A relativistic kinetic energy with a linear-plus-quartic potential in three dimensions

(a) A particle in three dimensions has H = √(p² + M²) + V with M = 0 and V = r⁴/4 − r/4 (ħ = c = 1). Enclose its lowest energy E₀.
(b) Enclose its lowest energy E₀ with angular momentum ℓ = 2. The rest is as in (a).
(c) Enclose its lowest energy E₀ with angular momentum ℓ = 3. The rest is as in (a).

Bounds are rounded outwards (lower ones down, upper ones up), and Kato's constant is rounded down. Gaps and percentages come from the rounded numbers as printed.

(a) As e^(−t|p|) preserves positivity, Barta's |p| ≥ (|p|φ)/φ holds for φ > 0. On the Poisson kernel b(b² + r²)^(−2), and on its integral over b, |p| acts as −∂/∂b.

Kato's inequality has the constant 2/π > 5/8 here, so |p| ≥ (5/8)/r. With U = V + (5/8)/r,
  r(U − 3/5) = r⁵/4 − r²/4 − 3r/5 + 5/8 = r(r − 1)²(r²/4 + r/2 + 3/4) + (3/4)(r − 9/10)² + 7/400 ≥ 0
so E₀ ≥ 3/5 = 0.6.

φ = (1 + r²)^(−1) gives |p| ≥ 2/(1 + r²). With U = V + 2/(1 + r²),
  (r² + 1)(U − 19/20) = r⁶/4 + r⁴/4 − r³/4 − 19r²/20 − r/4 + 21/20 = (r − 1)²(r⁴/4 + r³/2 + r² + 5r/4 + 3/20) + (2/5)(r − 3/2)² ≥ 0
so E₀ ≥ 19/20 = 0.95.

φ = (25/9 + r²)^(−2) gives |p| ≥ (5 − 3r²/5)/(25/9 + r²). With U = V + (5 − 3r²/5)/(25/9 + r²),
  (9r² + 25)(U − 9/8) = 9r⁶/4 + 25r⁴/4 − 9r³/4 − 621r²/40 − 25r/4 + 135/8 = r(r − 1)²(9r³/4 + 9r²/2 + 13r + 77/4) + (289/30)(r − 45/34)² + 41r²/120 ≥ 0
so E₀ ≥ 9/8 > 1.12.

Upper bound. The state ψ = e^(−a²r²/2) has ⟨H⟩ = 2a/√π + 15/(16a⁴) − 1/(2√π·a). That is least near a = 1.23, and a = 5/4 gives E₀ ≤ 5/(2√π) + 48/125 − 2/(5√π) < 1.57.

So 1.12 ≤ E₀ ≤ 1.57, a gap of 27% of the height above M + min V (1.67). Numerically (uncertified) E₀ ≈ 1.556. On the same scale the lower bounds 0.60, 0.95 and 1.12 miss it by 57%, 36% and 26%, and the upper by 0.84%.

(b) Writing ψ = r²Yf(r), with Y a spherical harmonic, makes f a radial function in 7 dimensions, on which |p| acts as it does there. On the Poisson kernel b(b² + r²)^(−4), and on its integral over b, |p| acts as −∂/∂b.

Kato's inequality has the constant 8/π > 5/2 here, so |p| ≥ (5/2)/r. With U = V + (5/2)/r,
  r(U − 9/4) = r⁵/4 − r²/4 − 9r/4 + 5/2 = (r − 5/4)²(r³/4 + 76r²/125 + 28r/25 + 8/5) + 17r⁴/1000 + 3r³/320 ≥ 0
so E₀ ≥ 9/4 = 2.25.

φ = (25/16 + r²)^(−3) gives |p| ≥ (15/2)/(25/16 + r²). With U = V + (15/2)/(25/16 + r²),
  (16r² + 25)(U − 8/3) = 4r⁶ + 25r⁴/4 − 4r³ − 128r²/3 − 25r/4 + 160/3 = (r − 5/4)²(4r⁴ + 10r³ + 25r² + 343r/8 + 227/24) + 16(r − 31/20)² + 7r/1920 + 367/3200 ≥ 0
so E₀ ≥ 8/3 > 2.666.

φ = (9/4 + r²)^(−4) gives |p| ≥ (21/2 − 2r²/3)/(9/4 + r²). With U = V + (21/2 − 2r²/3)/(9/4 + r²),
  (4r² + 9)(U − 69/25) = r⁶ + 9r⁴/4 − r³ − 1028r²/75 − 9r/4 + 429/25 = r(r − 13/10)²(r³ + 13r²/5 + 183r/25 + 6819/500) + (3518/375)(r − 27/20)² + 1569r/50000 + 1563/25000 ≥ 0
so E₀ ≥ 69/25 = 2.76.

Upper bound. The state f = e^(−a²r²/2) has ⟨H⟩ = 16a/(5√π) + 63/(16a⁴) − 4/(5√π·a). That is least near a = 1.51, and a = 3/2 gives E₀ ≤ 24/(5√π) + 7/9 − 8/(15√π) = 7/9 + 64/(15√π) < 3.185.

So 2.760 ≤ E₀ ≤ 3.185, a gap of 13% of the height above M + min V (3.29). Numerically (uncertified) E₀ ≈ 3.1752. On the same scale the lower bounds 2.250, 2.666 and 2.760 miss it by 28%, 15% and 13%, and the upper by 0.30%.

(c) Writing ψ = r³Yf(r), with Y a spherical harmonic, makes f a radial function in 9 dimensions, on which |p| acts as it does there. On the Poisson kernel b(b² + r²)^(−5), and on its integral over b, |p| acts as −∂/∂b.

Kato's inequality has the constant 9π/8 > 7/2 here, so |p| ≥ (7/2)/r. With U = V + (7/2)/r,
  r(U − 3) = r⁵/4 − r²/4 − 3r + 7/2 = (r − 4/3)²(r³/4 + 333r²/512 + 81r/64 + 63/32) + 25r⁴/1536 + 7r³/288 ≥ 0
so E₀ ≥ 3.

φ = (9/4 + r²)^(−4) gives |p| ≥ 12/(9/4 + r²). With U = V + 12/(9/4 + r²),
  (4r² + 9)(U − 17/5) = r⁶ + 9r⁴/4 − r³ − 68r²/5 − 9r/4 + 87/5 = (r − 4/3)²(r⁴ + 8r³/3 + 91r²/12 + 391r/27 + 3052/405) + 4(r − 1)² + 163r/1620 + 11/3645 ≥ 0
so E₀ ≥ 17/5 = 3.4.

φ = (25/9 + r²)^(−5) gives |p| ≥ (15 − 3r²/5)/(25/9 + r²). With U = V + (15 − 3r²/5)/(25/9 + r²),
  (9r² + 25)(U − 87/25) = 9r⁶/4 + 25r⁴/4 − 9r³/4 − 918r²/25 − 25r/4 + 48 = r(r − 4/3)²(9r³/4 + 6r² + 73r/4 + 143/4) + (5888/225)(r − 27/20)² + 3827r/4500 + 192/625 ≥ 0
so E₀ ≥ 87/25 = 3.48.

Upper bound. The state f = e^(−a²r²/2) has ⟨H⟩ = 128a/(35√π) + 99/(16a⁴) − 32/(35√π·a). That is least near a = 1.61, and a = 5/3 gives E₀ ≤ 128/(21√π) + 8019/10000 − 96/(175√π) < 3.932.

So 3.480 ≤ E₀ ≤ 3.932, a gap of 11% of the height above M + min V (4.03). Numerically (uncertified) E₀ ≈ 3.9138. On the same scale the lower bounds 3.000, 3.400 and 3.480 miss it by 23%, 13% and 11%, and the upper by 0.45%.